Ground-state bootstrap of an anharmonic well in a magnetic field

A spinless particle of unit mass and charge moves in ℝ², with ħ = 1, in a uniform field B = 2 across the plane. H = ½(p − A)² + V, with A = ½B(−y, x) and
  V = −0.5x² + 0.5x⁴ + 0.25y⁴ − 0.25x.
Bound the ground energy E₀ on both sides.

Bounds, including those on V and trial energies, are rounded outwards (lower ones down, upper ones up). Widths, growth factors and percentages come from the printed numbers, and keep two significant digits.

Expanded,
  H = 0.5p_x² + 0.5p_y² − xp_y + yp_x + 0.5x⁴ + 0.25y⁴ + 0.5y² − 0.25x.
Means are averaged over the symmetry y → −y with complex conjugation. The equations of motion are
  i[H, x] = p_x + y
  i[H, y] = p_y − x
  i[H, p_x] = p_y − 2x³ + 0.25
  i[H, p_y] = −p_x − y³ − y
and stationarity gives
  O = y: ⟨p_y⟩ − ⟨x⟩ = 0
  O = p_x: ⟨p_y⟩ − 2⟨x³⟩ + 0.25 = 0
  O = xy: ⟨xp_y⟩ + ⟨yp_x⟩ − ⟨x²⟩ + ⟨y²⟩ = 0
  O = xp_x: ⟨p_x²⟩ + ⟨xp_y⟩ + ⟨yp_x⟩ − 2⟨x⁴⟩ + 0.25⟨x⟩ = 0
  O = yp_y: ⟨p_y²⟩ − ⟨xp_y⟩ − ⟨yp_x⟩ − ⟨y⁴⟩ − ⟨y²⟩ = 0
No operator lowers the ground energy, so ⟨O†[H, O]⟩ ≥ 0:
  O = x − iy: −⟨xp_y⟩ + ⟨yp_x⟩ + ⟨x²⟩ + ⟨y²⟩ + 1 ≥ 0
  O = p_x + ip_y: −⟨p_x²⟩ − ⟨p_y²⟩ + 2⟨x³p_y⟩ − ⟨y³p_x⟩ − ⟨yp_x⟩ − 0.25⟨p_y⟩ + 3⟨x²⟩ + 1.5⟨y²⟩ + 0.5 ≥ 0
  O = p_x − ip_y: ⟨p_x²⟩ + ⟨p_y²⟩ − 2⟨x³p_y⟩ + ⟨y³p_x⟩ + ⟨yp_x⟩ + 0.25⟨p_y⟩ + 3⟨x²⟩ + 1.5⟨y²⟩ + 0.5 ≥ 0
  O = p_x − ix: −⟨p_x²⟩ + ⟨xp_y⟩ − ⟨yp_x⟩ − 2⟨x⁴⟩ + 3⟨x²⟩ + 0.25⟨x⟩ + 0.5 ≥ 0
  O = p_y − iy: −⟨p_y²⟩ + ⟨xp_y⟩ − ⟨yp_x⟩ − ⟨y⁴⟩ + 0.5⟨y²⟩ + 1 ≥ 0

The lowest Landau level and V ≥ −0.316, which a sum of squares proves, give E₀ ≥ 0.684. With mixed moments, H equals 0.89 + v†Gv, where the positive pivots of G's Gaussian elimination show that it is a sum of squares:
  v = (p_y, ip_x, y², x², iy, x, 1), G = [0.5, −0.443, 0, 0, −0.584, −0.5, 0; −0.443, 0.5, 0, 0.118, 0.5, 0.515, −0.075; 0, 0, 0.25, 0, 0, 0, −0.095; 0, 0.118, 0, 0.5, −0.02, 0, −0.284; −0.584, 0.5, 0, −0.02, 0.69, 0.572, 0.012; −0.5, 0.515, 0, 0, 0.572, 0.568, −0.007; 0, −0.075, −0.095, −0.284, 0.012, −0.007, 0.209], pivots ≈ 0.50, 0.11, 0.25, 0.37, 0.0051, 0.0029, 0.011
So E₀ ≥ 0.89.

By themselves, squares O†O with O above weight 2 add nothing, since their leading terms can't cancel. They count in the rows that impose both ⟨O†O⟩ ≥ 0 and ⟨O†[H, O]⟩ ≥ 0. The weights are 1 for x and y and 2 for each momentum. The table has the least and greatest ⟨H⟩ that the constraints allow, for all O up to a weight, from exactly checked semidefinite duals. The width between them is relative to E₀ − min V ≈ 1.43.

constraints | free moments | lower | upper | width | seconds
squares only | 16 | 0.90 | none | — | 0.01
both, weight 2 | 13 | 0.90 | 1.49 | 0.41 | 0.03
both, weight 3 | 27 | 1.1113 | 1.156 | 0.031 | 0.07
both, weight 4 | 43 | 1.114796 | 1.11560 | 5.6×10⁻⁴ | 0.3
both, weight 5 | 70 | 1.11482594 | 1.1148283 | 1.7×10⁻⁶ | 2
both, weight 6 | 99 | 1.11482605 | 1.11482606 | 7.0×10⁻⁹ | 8

A trial state with 46 oscillator states a mode gives E₀ ≤ 1.11482606. With constraints left out at weight 4, each bound's distance from the opposite end of the best interval, [1.11482605, 1.11482606], grows by the factor in brackets:

restriction | lower | upper
momenta appear in no product | 1.090 (×830) | 1.49 (×480)
no product of two momenta | 1.11455 (×9.2) | 1.1163 (×1.9)
no O above weight 2 mixes variables | 1.1132 (×54) | 1.1230 (×11)
⟨O†[H, O]⟩ ≥ 0 only to weight 3, stationarity kept | 1.1123 (×84) | 1.156 (×53)
⟨O†O⟩ only to weight 3 | 1.1132 (×54) | 1.130 (×20)

With ⟨H⟩ at most the trial state's energy, the constraints bound other means, beside uncertified values.

mean of | certified at weight 4 | an optimum with squares only
L = xp_y − yp_x | [0.07906, 0.07963] | 0.046
x² + y² | [0.77534, 0.77585] | 0.94
x | [0.26691, 0.26763] | 0.11
x² − y² | [0.05593, 0.05659] | 0.19
(x² + y²)² | [1.1151, 1.1163] | 0.90

The trial states (x + iy)ᵐ exp(−(x² + y²)/4v) have energies
  m = 0: 0.25/v + 0.5v + 2.25v² ≤ 1.165 at v = 0.35
  m = 1: 0.5/v − 1 + v + 6.75v² ≤ 1.572 at v = 0.31
At B = 0, weight 4 and a trial state put the ground energy in [0.724099, 0.724139], so the diamagnetic shift is in [0.3906870, 0.3907271]. Keeping the zero-field state adds B²⟨x² + y²⟩/8 ≈ 0.4663, which is 19% above the shift's upper bound. In other fields, at weight 4:

B | E₀ | ⟨xp_y − yp_x⟩
1 | [0.8308, 0.8323] | [0.0276, 0.0296]
3 | [1.50328, 1.50366] | [0.1940, 0.1960]
4 | [1.93992, 1.94010] | [0.4150, 0.4163]